Weighted cluster bounds for the t–J model on the square lattice at n = 1/4

Spin-½ electrons move on an infinite two-dimensional lattice, and the operators c are projected so that no site is doubly occupied. The bond vectors, in the lattice basis, are (1,0), (0,1). Each site has four bonds.

  H = Σ_bonds [−t T_ij + J(S_i·S_j − (1/4) n_i n_j)],

with T_ij = Σ_σ (c†_iσ c_jσ + h.c.), n_i = n_i↑ + n_i↓ and S_i the spin at i. Here t = 1 and J = 1.5. There are n = 1/4 electrons per site, and e is the ground-state energy per site. How well do clusters of 2 to 10 sites bound e from below?

Bounds are rounded outwards (lower ones down, upper ones up), and a tiny safety margin can shift even round values. Unless stated otherwise, gaps and percentages come from the printed numbers.

Single bonds. First write H as a sum of two-site operators h.
  2 per cell: h = −T_12 + 1.5 S_1·S_2 − 0.375 n_1 n_2. With N = 0 to 2 electrons the lowest levels are 0, −1 and −1.5.
A bond holds N = 1/2 on average, and the cheapest mixture has N = 0 and 1, with weights 1/2 and 1/2, so e ≥ 2 × [1/2 × (0) + 1/2 × (−1)] = −1.0000.

Upper bounds come from trial states. Uncorrelated sites, filled at random, have energy −3/64. A Fermi sea with one fixed spin direction on each site (a net spin of 0.12 per site) gives e ≤ −0.6563. Separate strips holding 7/8 of the bonds, in matrix-product states of bond dimension 120, give e ≤ −0.7331. A gap is the distance from a lower bound to −0.7331, relative to the energy −3/64 + 0.7331 ≈ 0.6862 gained over the uncorrelated sites.

Anderson's clusters. Averaging a ground state over the lattice's symmetries keeps its energy and gives equivalent terms equal means. So if a cluster operator h has the same total coefficient, for each type of term, as one cell of H − μ Σ n_i, then e − 0.25μ = ⟨h⟩, which is at least the lowest level λ of h over all sectors of particle number and Sᶻ. Each bound has its own best μ, and a cluster's means refer to a mixture of the lowest states of h with the right density. The table gives the lower bound on e when each total is shared equally, and when the shares are optimized. Sites are named by position, so 10 is the site at (1,0).
row | sites | shape | bonds | largest sector | equal weights | optimized | gap | seconds
(a) | 00 01 10 | path | 2 | 6 | −1.0607 | −1.0001 | 39% | <0.1
(b) | 00 01 10 11 | 4-ring | 4 | 12 | −1.0001 | −1.0001 | 39% | <0.1
(c) | 00 01 02 11 | star | 3 | 12 | −1.1548 | −1.0001 | 39% | <0.1
(d) | 00 01 02 10 11 | 4-ring, one dangling site | 5 | 30 | −1.0350 | −0.9764 | 35% | <0.1
(e) | 01 10 11 12 21 | star | 4 | 30 | −1.1640 | −0.9760 | 35% | <0.1
(f) | 00 01 02 10 11 12 | two 4-rings | 7 | 90 | −0.9932 | −0.9682 | 34% | 0.1
(g) | 01 02 10 11 12 21 | 4-ring, two dangling sites | 6 | 90 | −1.0803 | −0.9681 | 34% | 0.1
(h) | 00 01 02 10 11 12 21 | two 4-rings, one dangling site | 8 | 210 | −1.0442 | −0.9656 | 34% | 0.3
(i) | 00 01 02 10 11 12 20 21 | three 4-rings | 10 | 560 | −1.0136 | −0.9655 | 34% | 0.5
(j) | 01 02 10 11 12 13 21 22 | two 4-rings, two dangling sites | 9 | 560 | −1.0900 | −0.9649 | 34% | 0.7
(k) | 00 01 02 10 11 12 20 21 22 | four 4-rings | 12 | 1680 | −0.9561 | −0.9280 | 28% | 1
(l) | 01 02 03 10 11 12 13 21 22 | three 4-rings, one dangling site | 11 | 1680 | −1.0093 | −0.9323 | 29% | 3
(m) | 01 02 03 10 11 12 13 21 22 23 | four 4-rings, one dangling site | 13 | 4200 | −0.9596 | −0.9020 | 25% | 6
(n) | 01 02 10 11 12 13 20 21 22 31 | three 4-rings, two dangling sites | 12 | 4200 | −1.0100 | −0.9116 | 26% | 6
With equal weights (c), (d), (e), (g), (h), (i), (j), (l), (m) and (n) each lose to some smaller cluster. Optimized, (k) with 9 sites beats every equal-weight row. At equal size, optimized (e) beats (d), (g) beats (f) and (j) beats (i) despite having fewer bonds.

Number the sites as listed, from 1. Row (d) has bonds 12 14 23 25 45. Its optimized weights, at μ = −3.52, round to
  h = −0.87(T_12 + T_25)/2 − 0.49(T_14 + T_45)/2 − 0.64 T_23 + 1.22(S_1·S_2 + S_2·S_5)/2 + 0.94(S_1·S_4 + S_4·S_5)/2 + 0.84 S_2·S_3 − 0.32(n_1 n_2 + n_2 n_5)/2 + 0.04(n_1 n_4 + n_4 n_5)/2 − 0.47 n_2 n_3 + 1.17(n_1 + n_5)/2 + 1.38 n_2 + 0.56 n_3 + 0.41 n_4.
With 0, 1, 2, … electrons the lowest levels are about 0.00, −0.096, −0.097, 0.28, 0.75, 1.45. The proved minimum gives e ≥ −0.0968 − 3.52 × 0.25 = −0.9768. A separate certificate, not shown, has less rounded coefficients, and its own minimum over all particle numbers gives −0.9764.

Row (e) has bonds 13 23 34 35. Its optimized weights, at μ = −3.51, round to
  h = −2(T_13 + T_23 + T_34 + T_35)/4 + 3(S_1·S_3 + S_2·S_3 + S_3·S_4 + S_3·S_5)/4 − 0.75(n_1 n_3 + n_2 n_3 + n_3 n_4 + n_3 n_5)/4 + 1.67(n_1 + n_2 + n_4 + n_5)/4 + 1.84 n_3.
The levels are about 0.00, −0.098, −0.099, 0.36, 0.81, 1.63. The proved minimum gives e ≥ −0.0989 − 3.51 × 0.25 = −0.9764. A separate certificate with less rounded coefficients gives −0.9760.

Row (f) has bonds 12 14 23 25 36 45 56. Its optimized weights, at μ = −3.61, round to
  h = −1.33(T_12 + T_23 + T_45 + T_56)/4 − 0.02(T_14 + T_36)/2 − 0.65 T_25 + 1.88(S_1·S_2 + S_2·S_3 + S_4·S_5 + S_5·S_6)/4 + 0.38(S_1·S_4 + S_3·S_6)/2 + 0.74 S_2·S_5 − 0.64(n_1 n_2 + n_2 n_3 + n_4 n_5 + n_5 n_6)/4 + 0.42(n_1 n_4 + n_3 n_6)/2 − 0.53 n_2 n_5 + 1.16(n_1 + n_3 + n_4 + n_6)/4 + 2.45(n_2 + n_5)/2.
The levels are about 0.00, −0.065, −0.066, 0.22, 0.50, 1.08, 1.58. The proved minimum gives e ≥ −0.0661 − 3.61 × 0.25 = −0.9686. A separate certificate with less rounded coefficients gives −0.9682.

Row (k) has bonds 12 14 23 25 36 45 47 56 58 69 78 89. In its certificate, at μ = −2.28, h is the sum over rows of the coefficient times the average of the operators.
operators | equal share | mean at equal shares (uncertified) | optimized coefficient, rounded
T_ij, total −2:
  T_12, T_14, T_23, T_36, T_47, T_69, T_78, T_89 | 2/3 | 0.37 | −1.28
  T_25, T_45, T_56, T_58 | 1/3 | 0.50 | −0.72
S_i·S_j, total 3:
  S_1·S_2, S_1·S_4, S_2·S_3, S_3·S_6, S_4·S_7, S_6·S_9, S_7·S_8, S_8·S_9 | 2/3 | −0.02 | 1.69
  S_2·S_5, S_4·S_5, S_5·S_6, S_5·S_8 | 1/3 | −0.05 | 1.31
n_i n_j, total −0.75:
  n_1 n_2, n_1 n_4, n_2 n_3, n_3 n_6, n_4 n_7, n_6 n_9, n_7 n_8, n_8 n_9 | 2/3 | 0.03 | −0.56
  n_2 n_5, n_4 n_5, n_5 n_6, n_5 n_8 | 1/3 | 0.08 | −0.19
n_i, total 2.28:
  n_1, n_3, n_7, n_9 | 4/9 | 0.17 | 0.61
  n_2, n_4, n_6, n_8 | 4/9 | 0.29 | 1.18
  n_5 | 1/9 | 0.41 | 0.49
The levels are about 0.00, −0.19, −0.358, −0.348, −0.359, −0.27, −0.21, 0.01, 0.21, 0.36. The proved minimum gives e ≥ −0.3590 − 2.28 × 0.25 = −0.9290. A separate certificate with less rounded coefficients gives −0.9280. Equal weights let ⟨n_5⟩ exceed ⟨n_1⟩ by 0.24, and the optimum brings both to about 0.25.

Reweighting (k) gains 0.0281, or 13% of its gap at equal weights. By the unrounded bounds of separate runs, reweighting only n_i gives 99% of that gain, only T_ij gives 66%, only n_i n_j gives 51% and only S_i·S_j gives 46%. Reweighting all but n_i gives 87%, all but T_ij gives over 99%, all but n_i n_j gives over 99% and all but S_i·S_j gives over 99%.

The gap 0.1949 of (k) splits among the terms of H by the difference of their uncertified means:
term | coefficient per site | mean in the bound | in the best trial state | part of the gap
T_ij | −2 | 0.4129 | 0.3237 | 0.178
S_i·S_j | 3 | −0.0247 | −0.0174 | 0.022
n_i n_j | −0.75 | 0.0375 | 0.0448 | −0.005

Result: −0.9020 ≤ e ≤ −0.7331, a gap of 25%. The lower bound comes from row (m), by a separate certificate that is not shown. The best mean-field energy found, −0.6563, is too high by 0.0768 to 0.2457.